Ground-state bootstrap of two planar rotors with dipole-like coupling

The angles φⱼ have period 2π, and nⱼ = −i ∂/∂φⱼ has no cut-off. H = n₁² + n₂² + V, with
  V = −0.75 cos(φ₁ + φ₂) − 0.25 cos(φ₁ − φ₂) + cos 3φ₁ + cos 3φ₂.
Bound the ground energy E₀ on both sides.

Bounds are rounded outwards (lower ones down, upper ones up). Gaps and growth factors come from the printed numbers.

The ground state is invariant under (φ₁, φ₂) → (−φ₁, −φ₂) and (φ₁, φ₂) → (φ₂, φ₁). For an angle θ, write i[H, θ] = 2κm with [θ, m] = i, and V′ = i[m, V]. The stationarity of m sin tθ is the recursion 2κt⟨m cos tθ m⟩ = ⟨V′ sin tθ⟩ − ½κt³⟨cos tθ⟩. For instance, at t = 1:
  θ = 3φ₁: κ = 9, m = (1/3)n₁, V′ = (3 sin(φ₁ + φ₂) + sin(φ₁ − φ₂) − 12 sin 3φ₁)/12
    ⟨m cos θ m⟩ = (−12 − 108⟨cos 3φ₁⟩ + ⟨cos(2φ₁ + φ₂)⟩ + 3⟨cos(2φ₁ − φ₂)⟩ − 3⟨cos(4φ₁ + φ₂)⟩ − ⟨cos(4φ₁ − φ₂)⟩ + 12⟨cos 6φ₁⟩)/432
  θ = φ₁ + φ₂: κ = 2, m = 0.5n₁ + 0.5n₂, V′ = 0.75 sin(φ₁ + φ₂) − 1.5 sin 3φ₁ − 1.5 sin 3φ₂
    ⟨m cos θ m⟩ = (3 − 8⟨cos(φ₁ + φ₂)⟩ − 6⟨cos(2φ₁ − φ₂)⟩ − 6⟨cos(φ₁ − 2φ₂)⟩ − 3⟨cos(2φ₁ + 2φ₂)⟩ + 6⟨cos(4φ₁ + φ₂)⟩ + 6⟨cos(φ₁ + 4φ₂)⟩)/32
  θ = φ₁ − φ₂: κ = 2, m = 0.5n₁ − 0.5n₂, V′ = 0.25 sin(φ₁ − φ₂) − 1.5 sin 3φ₁ + 1.5 sin 3φ₂
    ⟨m cos θ m⟩ = (1 − 8⟨cos(φ₁ − φ₂)⟩ − 6⟨cos(2φ₁ + φ₂)⟩ − 6⟨cos(φ₁ + 2φ₂)⟩ − ⟨cos(2φ₁ − 2φ₂)⟩ + 6⟨cos(4φ₁ − φ₂)⟩ + 6⟨cos(φ₁ − 4φ₂)⟩)/32

For a real periodic F, H is the local energy ε = (H exp F)/exp F plus a positive form in the operators ∂ⱼ − ∂ⱼF. Take
  F = 0.21 cos(φ₁ + φ₂) + 0.12 cos(φ₁ − φ₂) − 0.1 cos 3φ₁ − 0.1 cos 3φ₂
  ∂₁F = −0.21 sin(φ₁ + φ₂) − 0.12 sin(φ₁ − φ₂) + 0.3 sin 3φ₁
  ∂₂F = −0.21 sin(φ₁ + φ₂) + 0.12 sin(φ₁ − φ₂) + 0.3 sin 3φ₂
  ε = −0.1485 − 0.33 cos(φ₁ + φ₂) − 0.01 cos(φ₁ − φ₂) + 0.1 cos 3φ₁ + 0.036 cos(2φ₁ + φ₂) + 0.063 cos(2φ₁ − φ₂) + 0.036 cos(φ₁ + 2φ₂) + 0.063 cos(φ₁ − 2φ₂) + 0.1 cos 3φ₂ + 0.0441 cos(2φ₁ + 2φ₂) + 0.0144 cos(2φ₁ − 2φ₂) − 0.063 cos(4φ₁ + φ₂) − 0.036 cos(4φ₁ − φ₂) − 0.063 cos(φ₁ + 4φ₂) − 0.036 cos(φ₁ − 4φ₂) + 0.045 cos 6φ₁ + 0.045 cos 6φ₂
A sum of squares proves ε ≥ −0.69, so E₀ ≥ −0.69.

At level L, an operator O combines products of up to L of V's exponentials, and of up to L − 1 with one nⱼ. Every state has ⟨O†O⟩ ≥ 0, and the ground state is stationary and has ⟨O†[H, O]⟩ ≥ 0 too. The least and greatest ⟨H⟩ that they allow bound E₀, by exactly checked semidefinite duals. The gap is from the lower bound to the best trial energy, relative to the energy gained from V, −E₀ ≈ 0.265.

L | operators | lower, from ⟨O†O⟩ alone | lower | upper | gap | seconds
1 | 11 | −0.717 | −0.403 | none | 0.52 | 0.1
2 | 59 | −0.2740 | −0.2669 | 1.267 | 0.0072 | 1

Trial states give E₀ ≤ −0.113 (a product state) and E₀ ≤ −0.2650 (all |nⱼ| ≤ 15). With constraints left out at level 2:

restriction | lower | distance from the best trial energy grows by
no exponential multiplies an nⱼ | −0.287 | ×12
⟨O†[H, O]⟩ ≥ 0 only at level 1, stationarity kept | −0.2708 | ×3.1
no product of two exponentials | −0.293 | ×15
no new operator uses φ₁ + φ₂ | −0.293 | ×15
no new operator uses φ₁ − φ₂ | −0.284 | ×10

The constraints bound other means too. The last two columns are uncertified.

mean of | certified at level 2, with ⟨H⟩ ≤ the trial energy | an optimum of ⟨O†O⟩ ≥ 0 at level 1 | product state
cos(φ₁ − φ₂) | [0.113, 0.185] | 0.54 | 0.11
cos(φ₁ + φ₂) | [0.335, 0.382] | 0.59 | 0.11
cos 3φ₁ | [−0.124, −0.113] | −0.30 | −0.12
n₁² | [0.125, 0.155] | 0.23 | 0.11
n₁n₂ | [0.044, 0.060] | 0.030 | 0 within 10⁻⁴